The best order of 5 unequal line charges in a linear harmonic trap

5 classical particles move on the x axis: 3 of kind A (charge q = 1, trap energy 1.5x²), 1 of kind B (charge q = 3, trap energy x²) and 1 of kind C (charge q = 3, trap energy 2x²). A pair at distance r adds −qq′ ln r. Find the order in the ground state, and enclose its energy E₀.

Bounds, including the cost of other orders, are rounded outwards (lower ones down, upper ones up), and the closest rival's energy down and its slack up. Percentages come from the printed bounds.

Clusters first. Write each trap energy as kx²/2. The k total 15, so Lagrange's identity bounds the trap energy below by Σ_pairs kk′r²/30, and each pair can be minimized alone.
pair | number | energy | best r | minimum
AA | 3 | (3/10)r² − ln r | 1.291 | 0.2446
AB | 3 | (1/5)r² − 3 ln r | 2.739 | −1.5224
AC | 3 | (2/5)r² − 3 ln r | 1.936 | −0.4826
BC | 1 | (4/15)r² − 9 ln r | 4.108 | −8.2162
So E₀ ≥ −13.50. The sum of a triple's three such pair energies has the minimum (certified as below) AAA 1.080 (×1), AAB −2.545 (×3), AAC −0.297 (×3), BAC −10.163 (×3). Each pair lies in 3 triples, and dividing the total by 3 gives E₀ ≥ −12.65. The 5 clusters of 4, divided by 3, give −12.11.

In a fixed order each pair energy is convex in x′ − x, so it lies above its tangent at trial positions, a constant force qq′/r. The particles then decouple. With G the net force on one from the others, minimizing kx²/2 − Gx gives E ≥ E_trial − Σ (kx − G)²/(2k) for that whole order. Take BAAAC at −2.8, −0.8, −0.2, 0.4, 1.8. For each later particle, a row gives the distance, the pair energy and the force on that particle.
B₁ | 2, −2.079, 1.5 | 2.6, −2.867, 1.154 | 3.2, −3.489, 0.938 | 4.6, −13.735, 1.957
A₂ | 0.6, 0.511, 1.667 | 1.2, −0.182, 0.833 | 2.6, −2.867, 1.154
A₃ | 0.6, 0.511, 1.667 | 2, −2.079, 1.5
A₄ | 1.4, −1.009, 2.143
particle | G | kx | slack
B₁ | −5.549 | −5.6 | 0.00065
A₂ | −2.154 | −2.4 | 0.010
A₃ | −0.346 | −0.6 | 0.011
A₄ | 1.295 | 1.2 | 0.0015
C₅ | 6.754 | 7.2 | 0.025
The rows' pair energies sum to −22.17 − 2.538 − 1.568 − 1.009, and the trap adds 15.580. The minimum for BAAAC is therefore in [−11.754, −11.705].

trial for BAAAC | lower | upper | gap/(Σ_pairs qq′)
equal spacing 1.1 from −2.5, matched to the equilibrium | −15.5 | −9.2 | 21%
equilibrium rounded to 0.1 | −11.754 | −11.705 | 0.16%
equilibrium rounded to 0.01 | −11.73005 | −11.72979 | 0.00087%
equilibrium rounded to 0.001 | −11.7298869 | −11.7298846 | 7.7×10⁻⁶%
Here Σ_pairs qq′ = 30. Measured from the final upper bound, the cluster bounds leave 5.9%, 3.1% and 1.3%.

The closest rival, ACAAB, taken at −1.7, −0.9, 0.2, 0.8, 2.8, has the unbalanced forces −0.243, 0.426, −0.167, −0.069, 0.153, so it can't go below its energy less its slack, −8.674 − 0.044 = −8.718. Certifying all 10 orders (up to reflection) at their equilibria, in interval arithmetic, took 0.01 s.
rank | order | spacings | E, at least
1 | BAAAC | 2.03, 0.59, 0.58, 1.33 | −11.7298855
2 | ACAAB | 0.84, 1.06, 0.61, 2.05 | −8.69
3 | AAACB | 0.60, 0.55, 1.01, 2.40 | −7.95
4 | AACAB | 0.59, 0.88, 0.98, 2.07 | −7.54
5 | ABAAC | 0.69, 1.22, 0.59, 1.35 | −4.64
6 | AABAC | 0.56, 0.79, 1.00, 1.36 | −1.98
7 | AAABC | 0.58, 0.54, 0.97, 1.63 | −1.98
8 | ABACA | 0.68, 1.26, 1.09, 0.82 | −1.36
9 | AACBA | 0.58, 0.85, 1.70, 0.66 | 0.07
10 | AABCA | 0.56, 0.77, 1.55, 0.79 | 1.55
The first equilibrium's energy is at most −11.7298854. So −11.7298855 ≤ E₀ ≤ −11.7298854, and the ground state is BAAAC. Any inequivalent order costs at least 3.0 more, about 10% of Σ_pairs qq′.